The mixture A₄B₄C₂ in a one-dimensional trap, with contact forces

Four bosons A of mass 1, four bosons B of mass 6 and two bosons C of mass 4 move in ℝ, each with p²/2m + ½mx² (ħ = ω = 1). A pair at distance r has V = 0.1δ(r) for AA, V = −0.2δ(r) for AB, V = −0.2δ(r) for AC, V = −0.2δ(r) for BB, V = −0.4δ(r) for BC and V = 0 for CC. E is the ground-state energy.

Bounds, including those on the pairs' levels, are rounded outwards (lower ones down, upper ones up). The gap and percentages come from the printed numbers.

The total mass is 4 + 24 + 8 = 36. Post's identity makes H − 1/2 a sum of pair terms ½wp² + ½kr² + V, with k = mm′/36 and w = (m + m′)²/(36mm′). For gδ(r) the lowest level is η√(wk), where 2Γ(¾ − η/2)/Γ(¼ − η/2) = −γ and γ = g/(w³k)^¼.
pair | number | k | w | √(wk) | γ | η | level ≥
AA | 6 | 1/36 | 1/9 | 0.05556 | 1.273 | 0.9581 | 0.0532
AB | 16 | 1/6 | 49/216 | 0.1944 | −0.9523 | −0.2871 | −0.0559
AC | 8 | 1/9 | 25/144 | 0.1389 | −1.288 | −0.7145 | −0.0993
BB | 6 | 1 | 1/9 | 0.3333 | −1.0392 | −0.3892 | −0.1298
BC | 8 | 2/3 | 25/216 | 0.2778 | −2.23084 | −2.4409 | −0.6781
CC | 1 | 4/9 | 1/9 | 0.2222 | 0 | 0.5000 | 0.1111
So E ≥ 0.5 + 6 × 0.0532 − 16 × 0.0559 − 8 × 0.0993 − 6 × 0.1298 − 8 × 0.6781 + 0.1111 = −6.9621.

The internal kinetic energy of A₄, B₄ and C₂ can be reshared, since any normalized mix of pᵢ − P/N, pⱼ − P′/N′ and two species' relative momentum is conjugate to r, with P and P′ their total momenta. A share s from N bosons of total mass M gives like pairs w = 4s/M, and n unlike pairs √w = Σ√(s(N − 1)²/Mn) + √((M + M′)²/36MM′n). A gives 0.035 (was 1/9) to AA, 0.656 (was 2/3) to AB and 0.309 (was 2/9) to AC; B gives 0.045 (was 1/9) to AB, 0.506 (was 2/3) to BB and 0.449 (was 2/9) to BC; C gives 0.045 (was 1/9) to AC, 0.948 (was 2/3) to BC and 0.007 (was 2/9) to CC (0.17 s to optimize).
pair | w, rounded down | √(wk) | γ | η | level ≥
AA | 0.035 × 1 ≥ 0.035000 | 0.03118 | 3.027 | 1.1910 | 0.0371
AB | [√(0.656 × 9/64) + √(0.045 × 3/128) + √(49/3456)]² ≥ 0.20727 | 0.1859 | −1.019 | −0.3649 | −0.0679
AC | [√(0.309 × 9/32) + √(0.045 × 1/64) + √(1/64)]² ≥ 0.19919 | 0.1488 | −1.1618 | −0.5432 | −0.0809
BB | 0.506 × 1/6 ≥ 0.084333 | 0.2904 | −1.278 | −0.7005 | −0.2035
BC | [√(0.449 × 3/64) + √(0.948 × 1/64) + √(1/54)]² ≥ 0.16230 | 0.32894 | −1.73119 | −1.42491 | −0.4688
CC | 0.007 × 1/2 ≥ 0.0035000 | 0.03944 | 0 | 0.5000 | 0.0197
Now E ≥ 0.5 + 6 × 0.0371 − 16 × 0.0679 − 8 × 0.0809 − 6 × 0.2035 − 8 × 0.4688 + 0.0197 = −5.9627.

From above take exp(−½Σar²), with a = 0.0087 for AA, 0.35 for AB, 0.26 for AC, 2.8 for BB, 2.9 for BC and 0.92 for CC. A pair has ⟨r²⟩ = (1/2)R and ⟨δ⟩ = 1/√(πR), where R is its resistance in a network of conductances a. Modes within A have stiffness 4 × 0.0087 + 4 × 0.35 + 2 × 0.26 = 1.9548, within B have stiffness 4 × 0.35 + 4 × 2.8 + 2 × 2.9 = 18.4 and within C have stiffness 4 × 0.26 + 4 × 2.9 + 2 × 0.92 = 14.48. Energies are rounded up.
pair | R | (1/4)a(1/m + 1/m′) | (1/4)kR | ⟨V⟩ | all such pairs
AA | 2/1.9548 ≈ 1.023 | 0.0044 | 0.0072 | 0.0558 | 0.4044
AB | (3/4)/1.9548 + (3/4)/18.4 + 1/7.509 ≈ 0.5576 | 0.1021 | 0.0233 | −0.1511 | −0.4112
AC | (3/4)/1.9548 + (1/2)/14.48 + 1/6.591 ≈ 0.5699 | 0.0813 | 0.0159 | −0.1494 | −0.4176
BB | 2/18.4 ≈ 0.1087 | 0.2334 | 0.0272 | −0.3422 | −0.4896
BC | (3/4)/18.4 + (1/2)/14.48 + 1/24.717 ≈ 0.11575 | 0.3021 | 0.0193 | −0.6633 | −2.7352
CC | 2/14.48 ≈ 0.1381 | 0.1150 | 0.0154 | 0 | 0.1304
With the centre of mass, E ≤ −3.0188.

So −5.9627 ≤ E ≤ −3.0188. The gap 2.9439 is 26% of the trial state's Σ|⟨V⟩| = 11.3, and resharing closed 25% of Post's. Gaussians of the unrounded widths overshoot the reshared levels by totals of 0.2067 for AA, 0.5285 for AB, 0.2782 for AC, 0.4948 for BB, 1.4027 for BC and 0.0020 for CC, leaving 0.0310 for the trial state's extra kinetic energy and rounding. Attraction wins, as E is below the free 5. Without the trap this state has internal energy −4.395 or less, so some of the atoms bind by themselves.

Changing only AB gives:
V for AB | A's share to AB | Post | reshared | upper
0.2δ(r) | 0.37 | −3.331 | −1.965 | 0.791
−0.1δ(r) | 0.509 | −5.524 | −4.341 | −1.898
−0.4δ(r) | 0.811 | −11.516 | −10.279 | −5.777